Ground-state energy of soft matter in 3 dimensions with the soft-core repulsion 1/(1 + (r/1.25)⁶)

Identical classical particles lie in 3 dimensions at mean density 1, with the pair energy v(r) = 1/(1 + (r/1.25)⁶). They may coincide. Bound e₀, the infimum of the energy per particle e over all periodic configurations, with any cell and any number of particles in it.

Bounds are rounded outwards (lower ones down, upper ones up). Unless stated otherwise, gaps come from the printed bounds, and shares of the gap are rounded so that they add up.

Poisson summation gives, for any smooth and rapidly falling radial h,
e = [ĥ(0) − h(0)]/2 + ½ Σ n (v − h)(r) + ½ Σ m ĥ(k),
where n is the mean number of partners at distance r, m ≥ 0 is the Bragg intensity at |k| > 0 (1 for each reciprocal vector of a lattice), and transforms use exp(−2πik·x). The first term is Cohn and Kumar's bound if h ≤ v and ĥ ≥ 0. Numerically v̂(0) = 12.851, and v̂ dips to −0.26 at k = 0.68, so h = v isn't allowed. The bcc crystal has its first Bragg shell at 1.122, and putting that at the dip would take (1.122/0.68)³ = 4.5 particles per site.

The best trial crystal from a wider scan, and four of its rivals, with each pair on a site costing v(0) = 1. Both v and e use the unrounded r, and e covers all shells, with the tail bounded.
crystal | per site | first three r (n) on other sites | v(r) | e, at most
fcc | 5 | 1.919 (60), 2.714 (30), 3.324 (120) | 0.0709, 0.00945, 0.00282 | 4.5928
body-centred tetragonal (c/a = 1.4) | 5 | 1.916 (40), 1.926 (20), 2.696 (10) | 0.0715, 0.0696, 0.00983 | 4.5928
ideal hcp | 5 | 1.919 (60), 2.714 (30), 3.134 (10) | 0.0709, 0.00945, 0.00401 | 4.5929
fcc | 4 | 1.782 (48), 2.52 (24), 3.086 (96) | 0.107, 0.0147, 0.00440 | 4.6377
ideal hcp | 4 | 1.782 (48), 2.52 (24), 2.91 (8) | 0.107, 0.0147, 0.00625 | 4.6379

A certificate of degree 3. With x = 0.15πr² and y = πk²/0.15, the transform takes x, x², x³ times e⁻ˣ to 1.5 − y, 3.75 − 5y + y², 13.125 − 26.25y + 10.5y² − y³ times 0.15^(−3/2) e⁻ʸ. So
h = (0.9995 − 0.4901x + 0.08687x² − 0.002128x³) e⁻ˣ has
ĥ = 0.15^(−3/2) (0.5621825 + 0.11161y + 0.064526y² + 0.002128y³) e⁻ʸ.
Interval arithmetic proves h ≤ v and ĥ ≥ 0. It's nearly tight at r = 0 (v = 1.000, h = 0.9995), r = 2 (v = 0.05625, h = 0.05619) and r = 3.46 (v = 0.002218, h = 0.002190). With ĥ(0) = 9.6770 it gives e₀ ≥ 4.33.

Higher degrees, verified in the same way, with the best of five widths. Gaps are relative to the correlation energy, 1.833, by which the upper bound undercuts the 6.426 of uncorrelated particles. The shells (uncertified) are the first with a weight over 0.001 in the relaxed optimum, the cheapest n, m ≥ 0 that obey Poisson's formula to that degree. No configuration need have them.
degree | x/πr² | r (n) | k (m) | lower bound | gap | seconds (for that width)
3 | 0.15 | 0 (3.97), 2.001 (75.9), 3.461 (205) | – | 4.346 | 13% | 0.03
7 | 0.15 | 0 (3.6), 1.914 (64.6), 3.292 (187) | 0.7 (15.8) | 4.474 | 6.5% | 0.08
15 | 0.15 | 0 (3.71), 1.914 (63.2), 3.148 (124) | 0.682 (13.4), 1.123 (26.6) | 4.5241 | 3.7% | 0.1
27 | 0.15 | 0 (3.72), 1.915 (63.2), 3.136 (117) | 0.681 (13.4), 1.115 (24.9) | 4.5350 | 3.2% | 0.2
41 | 0.15 | 0 (3.71), 1.915 (63.2), 3.136 (117) | 0.681 (13.4), 1.115 (24.8) | 4.5386 | 3.0% | 0.3
So 4.5386 ≤ e₀ ≤ 4.5928.

The gap, from unrounded values, shell by shell in the best trial state:
shell | n or m | share of gap
r = 0 | 4 | under 0.1%
r = 1.919 | 60 | 0.1%
r = 2.714 | 30 | 17.7%
k = 0.638 | 8 | 44.2%
k = 0.737 | 6 | 22.2%
k = 1.042 | 12 | 4.8%
Farther shells supply 11.0%.

The last h also proves e₀ ≥ 5.0386ρ − 0.5 at every density ρ. If no two particles are closer than r₀, h ≤ v is only needed beyond it, and degree 41 gives e ≥ 4.5420 for r₀ = 0.05, e ≥ 4.5522 for r₀ = 0.1 and e ≥ 4.5942 for r₀ = 0.2. So no configuration that keeps all particles 0.2 apart can reach e₀.